Three lower bounds compared for a three-term power-law potential in three dimensions

(a) A particle in three dimensions has H = −∇² + V with V = r²/5 + 6/r + 2/r² (ħ²/2m = 1). E₀ is its lowest energy. Bound E₀ by a solvable potential, by a factorization and by Temple's inequality.
(b) As in (a), with V = 2r² + 6/r + 2/r².

Bounds are rounded outwards (lower ones down, upper ones up), and energy variances are rounded up. Gaps, percentages and ratios of misses come from the rounded numbers as printed.

(a) The ground state has no node, so work among radial states. Here ∇²ψ = ψ″ + 2ψ′/r, with weight r².

The isotonic potential V₀ = r²/16 + 2/r² has levels eₙ = (1/4)(4n + 5). Since
  r(V − V₀ − 16/5) = 11r³/80 − 16r/5 + 6 = (r − 8/3)²(11r/80 + 37/75) + (6/25)(r − 29/9)² ≥ 0
min–max gives E₀ ≥ 5/4 + 16/5 = 89/20.

For real W(r), integrating ‖ψ′ + Wψ‖² by parts gives H = A†A + U, with A = d/dr + W and U = V + div W − W², where div W = W′ + 2W/r (it is enough to treat ψ that vanish near r = 0). As A†A ≥ 0, E₀ ≥ inf U, and a number lies under U if the difference can be written with no negative term. With W = kr + b + a/r, U = (1/5 − k²)r² − 2bkr − 2ak − b² + 3k + (−2ab + 2b + 6)/r + (−a² + a + 2)/r², and inf U is largest near a = −1.00, b = −0.543 and k = 0.447. For W = 7r/16 − 1/2 − 1/r,
  div W = 21/16 − 1/r − 1/r² and W² = 49r²/256 − 7r/16 − 5/8 + 1/r + 1/r²
  U = 11r²/1280 + 7r/16 + 31/16 + 4/r
  r(U − 116/25) = 11r³/1280 + 7r²/16 − 1081r/400 + 4 = (11/1280)r(r − 8/3)² + (29/60)(r − 23/8)² + 7r/450 + 19/3840 ≥ 0
so E₀ ≥ 116/25 = 4.64.

Let E₁ be the next level in this sector. The isotonic potential V₀ = r²/9 + 2/r² has levels eₙ = (1/3)(4n + 5). Since
  r(V − V₀ − 11/4) = 4r³/45 − 11r/4 + 6 = (r − 3)²(4r/45 + 79/240) + (49/240)(r − 27/7)² ≥ 0
min–max gives E₁ ≥ 3 + 11/4 = 23/4. If E₁ ≥ ρ, then (H − E₀)(H − ρ) ≥ 0, so a state of mean energy η < ρ and variance σ² gives Temple's bounds η − σ²/(ρ − η) ≤ E₀ ≤ η.

For ψ = φ = r^(9/2) e^(−2r), (H + 4)ψ = (r²/5 + 28/r − 91/(4r²))φ. Averaging over the normalized φ², ⟨rⁿ⁺¹⟩/⟨rⁿ⟩ = (n + 12)/4, so ⟨1/r⁴⟩ = 16/495, ⟨1/r³⟩ = 32/495, ⟨1/r²⟩ = 8/55, ⟨1/r⟩ = 4/11, ⟨r⟩ = 3, ⟨r²⟩ = 39/4 and ⟨r⁴⟩ = 4095/32. Then
  (ψ, (H + 4)ψ) = ⟨r²/5 + 28/r − 91/(4r²)⟩ = 39/20 + 112/11 − 182/55 = 1941/220
  ‖(H + 4)ψ‖² = ⟨r⁴/25 + 56r/5 − 91/10 + 784/r² − 1274/r³ + 8281/(16r⁴)⟩ = 819/160 + 168/5 − 91/10 + 6272/55 − 40768/495 + 8281/495 = 411971/5280
so η = −4 + 1941/220 = 1061/220 and σ² = 411971/5280 − (1941/220)² < 0.185. Thus E₀ ≥ 1061/220 − 0.185/(23/4 − 1061/220) = 20749/4488 > 4.623.

So 4.640 ≤ E₀ ≤ 4.823, a gap of 22% of the zero-point energy (0.834). Numerically (uncertified) E₀ ≈ 4.7875. On the same scale the lower bounds 4.450, 4.640 and 4.623 miss it by 40%, 18% and 20%, and the upper by 4.3%. Here the factorization comes 0.1645/0.1475 ≈ 1.1 times closer than Temple's inequality.

(b) The isotonic potential V₀ = r² + 2/r² has levels eₙ = 4n + 5. Since
  r(V − V₀ − 31/5) = r³ − 31r/5 + 6 = r(r − 4/3)² + (8/3)(r − 3/2)² + r/45 ≥ 0
min–max gives E₀ ≥ 5 + 31/5 = 56/5.

With W = kr + b + a/r, U = (2 − k²)r² − 2bkr − 2ak − b² + 3k + (−2ab + 2b + 6)/r + (−a² + a + 2)/r², and inf U is largest near a = −1.00, b = −0.615 and k = 1.41. For W = 7r/5 − 3/5 − 1/r,
  div W = 21/5 − 6/(5r) − 1/r² and W² = 49r²/25 − 42r/25 − 61/25 + 6/(5r) + 1/r²
  U = r²/25 + 42r/25 + 166/25 + 18/(5r)
  r(U − 93/8) = r³/25 + 42r²/25 − 997r/200 + 18/5 = (r − 3/2)²(r/25 + 4/5) + (r − 107/80)² + 71/6400 ≥ 0
so E₀ ≥ 93/8 > 11.62.

The isotonic potential V₀ = 16r²/9 + 2/r² has levels eₙ = (4/3)(4n + 5). Since
  r(V − V₀ − 93/25) = 2r³/9 − 93r/25 + 6 = (r − 12/5)²(2r/9 + 25/24) + r²/40 ≥ 0
min–max gives E₁ ≥ 12 + 93/25 = 393/25 > 31/2.

For ψ = φ = r³ e^(−3r), (H + 9)ψ = (2r² + 30/r − 10/r²)φ. Averaging over the normalized φ², ⟨rⁿ⁺¹⟩/⟨rⁿ⟩ = (n + 9)/6, so ⟨1/r⁴⟩ = 27/35, ⟨1/r³⟩ = 9/14, ⟨1/r²⟩ = 9/14, ⟨1/r⟩ = 3/4, ⟨r⟩ = 3/2, ⟨r²⟩ = 5/2 and ⟨r⁴⟩ = 55/6. Then
  (ψ, (H + 9)ψ) = ⟨2r² + 30/r − 10/r²⟩ = 5 + 45/2 − 45/7 = 295/14
  ‖(H + 9)ψ‖² = ⟨4r⁴ + 120r − 40 + 900/r² − 600/r³ + 100/r⁴⟩ = 110/3 + 180 − 40 + 4050/7 − 2700/7 + 540/7 = 1340/3
so η = −9 + 295/14 = 169/14 and σ² = 1340/3 − (295/14)² = 1565/588. Thus E₀ ≥ 169/14 − (1565/588)/(31/2 − 169/14) = 3253/288 > 11.29.

So 11.62 ≤ E₀ ≤ 12.08, a gap of 17% of the zero-point energy (2.73). Numerically (uncertified) E₀ ≈ 11.908. On the same scale the lower bounds 11.20, 11.62 and 11.29 miss it by 26%, 11% and 23%, and the upper by 6.3%. Here the factorization comes 0.618/0.288 ≈ 2.1 times closer than Temple's inequality.